19 strictly correlated electrons in a harmonic dot

In the continuous plane, 19 electrons have the angle-averaged density ρ of oscillator orbitals of unit length. By radial nodes and angular momentum, the occupations are 2 in (0, 0), 4 in (0, 1), 2 in (1, 0), 4 in (0, 2), 4 in (1, 1) and 3 in (0, 3). Pairs at distance d repel with w = 1/d − 1/√(d² + 16). V is the least mean repulsion of any plan, a joint distribution of the 19 positions with density ρ.

Bounds on V are rounded outwards (lower ones down, upper ones up), and percentages come from the printed numbers unless stated otherwise.

A first bound uses only ∫r²ρ = 2·1 + 4·2 + 2·3 + 4·3 + 4·4 + 3·4 = 56. As Σ_{i<j} d² = 19Σ|r_i|² − |Σr_i|², the mean d² of the 171 pairs is at most (1/9)·56 ≈ 6.22, and since w is falling and convex in d², V is at least 171 times w at that d²: V ≥ 32.2.

Upper bounds. The mean number N(r) within r is 1, 2, … at r = 0.482, 0.673, 0.826, 0.963, 1.09, 1.21, 1.33, 1.44, 1.54, 1.65, 1.74, 1.84, 1.94, 2.04, 2.15, 2.28, 2.44, 2.66. Cut ρ into 1900 thin annuli of equal weight, deal them into 100 equally likely configurations, optimize each one's angles and rotate it at random. Placing electrons at N(r) = t, 1 + t, 2 + t, … for 0 < t < 1 gives V ≤ 55.355, the zigzag t, 2 − t, 2 + t, 4 − t, 4 + t, … gives 55.207, and annealing the deal gives 55.136 (16 s).

Lower bounds. Suppose w ≥ g = u(r) + u(r′) + Σ_{l≤L} K_l(r, r′) cos lθ at all radii and mutual angles θ, where each kernel K_l is positive semidefinite. Summed over all pairs and self-pairs, its term is a sum of squared multipole moments, which average at least those of ρ (zero for l > 0). So V ≥ 18∫ρu + ½∬ρρK₀ − ½Σ∫ρK_l(r, r). A semidefinite program finds g in 20 radial splines, and interval arithmetic checks it everywhere, lowering it slightly where needed. Gaps to the best plan are relative to its repulsion:
L | unknowns | V ≥ | gap | time | g at r = r′ = 1.6
0 | 210 | 26.844 | 51% | 5 s | 0.117
1 | 420 | 41.849 | 24% | 8 s | 0.223 + 0.168 cos θ
2 | 630 | 48.834 | 11% | 9 s | 0.297 + 0.280 cos θ + 0.099 cos 2θ
3 | 840 | 52.164 | 5.4% | 9 s | 0.351 + 0.365 cos θ + 0.168 cos 2θ + 0.063 cos 3θ
4 | 1050 | 53.778 | 2.5% | 12 s | 0.388 + 0.422 cos θ + 0.217 cos 2θ + 0.103 cos 3θ + 0.037 cos 4θ
6 | 1470 | 54.884 | 0.46% | 20 s | 0.435 + 0.499 cos θ + 0.280 cos 2θ + 0.155 cos 3θ + 0.080 cos 4θ + 0.037 cos 5θ + 0.013 cos 6θ
8 | 1890 | 55.062 | 0.13% | 31 s | 0.453 + 0.531 cos θ + 0.308 cos 2θ + 0.178 cos 3θ + 0.100 cos 4θ + 0.052 cos 5θ + 0.025 cos 6θ + 0.010 cos 7θ + 0.003 cos 8θ
12 | 2730 | 55.064 | 0.13% | 57 s | 0.454 + 0.532 cos θ + 0.308 cos 2θ + 0.179 cos 3θ + 0.101 cos 4θ + 0.053 cos 5θ + 0.026 cos 6θ + 0.010 cos 7θ + 0.003 cos 8θ
Terms of g under 0.0005 in size are left out.

So 55.064 ≤ V ≤ 55.136. What follows is uncertified. In the best plan, multipole fluctuations account for 3% of the unrounded gap (l = 0), 8% (l = 1), 4% (l = 2), 4% (l = 3), 3% (l = 4), 2% (l = 5) and 2% (l = 6). The rest is any other l, w − g on the plan's pairs, and discretization.

The bound's derivative approximates the Kantorovich potential v = δV/δρ; a trap −v would balance the repulsion. The last three columns are averages over the best plan, for an electron at r and for the count within r:
r | N(r) | ρ | v − v(3.1) | outward force | distance to nearest neighbour | count's variance
0.22 | 0.20 | 1.3 | 6.90 | 0.46 | 0.84 | 0.2
0.38 | 0.61 | 1.4 | 6.78 | 0.87 | 0.85 | 0.2
0.76 | 2.55 | 1.4 | 6.25 | 1.8 | 0.89 | 0.5
1 | 4.28 | 1.2 | 5.73 | 2.4 | 0.85 | 0.2
1.3 | 6.75 | 1.1 | 4.95 | 2.8 | 0.92 | 0.3
1.5 | 8.57 | 1.0 | 4.35 | 3.1 | 0.92 | 0.9
1.7 | 10.56 | 0.96 | 3.71 | 3.3 | 0.98 | 0.8
1.9 | 12.61 | 0.85 | 3.04 | 3.3 | 1.0 | 0.5
2.1 | 14.53 | 0.68 | 2.39 | 3.2 | 1.1 | 0.5
2.3 | 16.14 | 0.49 | 1.78 | 2.9 | 1.1 | 0.3
2.8 | 18.39 | 0.13 | 0.552 | 2.1 | 1.4 | 0.4
3.1 | 18.82 | 0.041 | 0 | 1.6 | 1.6 | 0.1

How closely the rounded series for g follow w at r = r′ = 1.6 (rounded and not yet lowered, they can slightly exceed it):
θ | w | L = 1 | L = 2 | L = 4 | L = 12
15° | 2.146 | 0.385 | 0.653 | 1.075 | 1.421
30° | 0.963 | 0.368 | 0.589 | 0.843 | 0.936
45° | 0.578 | 0.342 | 0.495 | 0.577 | 0.575
60° | 0.393 | 0.307 | 0.388 | 0.369 | 0.393
75° | 0.289 | 0.266 | 0.284 | 0.255 | 0.289
90° | 0.224 | 0.223 | 0.198 | 0.208 | 0.224
105° | 0.183 | 0.180 | 0.139 | 0.182 | 0.184
120° | 0.155 | 0.139 | 0.108 | 0.153 | 0.156
150° | 0.126 | 0.078 | 0.104 | 0.113 | 0.124
180° | 0.117 | 0.055 | 0.116 | 0.117 | 0.118

Each program's dual is a relaxed pair distribution. In any plan 19 + 2⟨Σ_{i<j} cos lθ⟩ is a mean square, but these distributions need to keep it nonnegative only for l ≤ L:
l | L = 1 | L = 2 | L = 4 | L = 12 | plan
1 | 0.1 | 0.2 | 0.1 | 0.1 | 0.1
2 | −315 | 0.5 | 1.2 | 0.7 | 0.4
3 | 71 | −301 | 0.6 | 3 | 4
4 | 338 | 87 | 5 | 1.6 | 1.5
5 | −65 | 48 | −254 | 0.8 | 1.7
6 | −274 | 299 | 105 | 24 | 25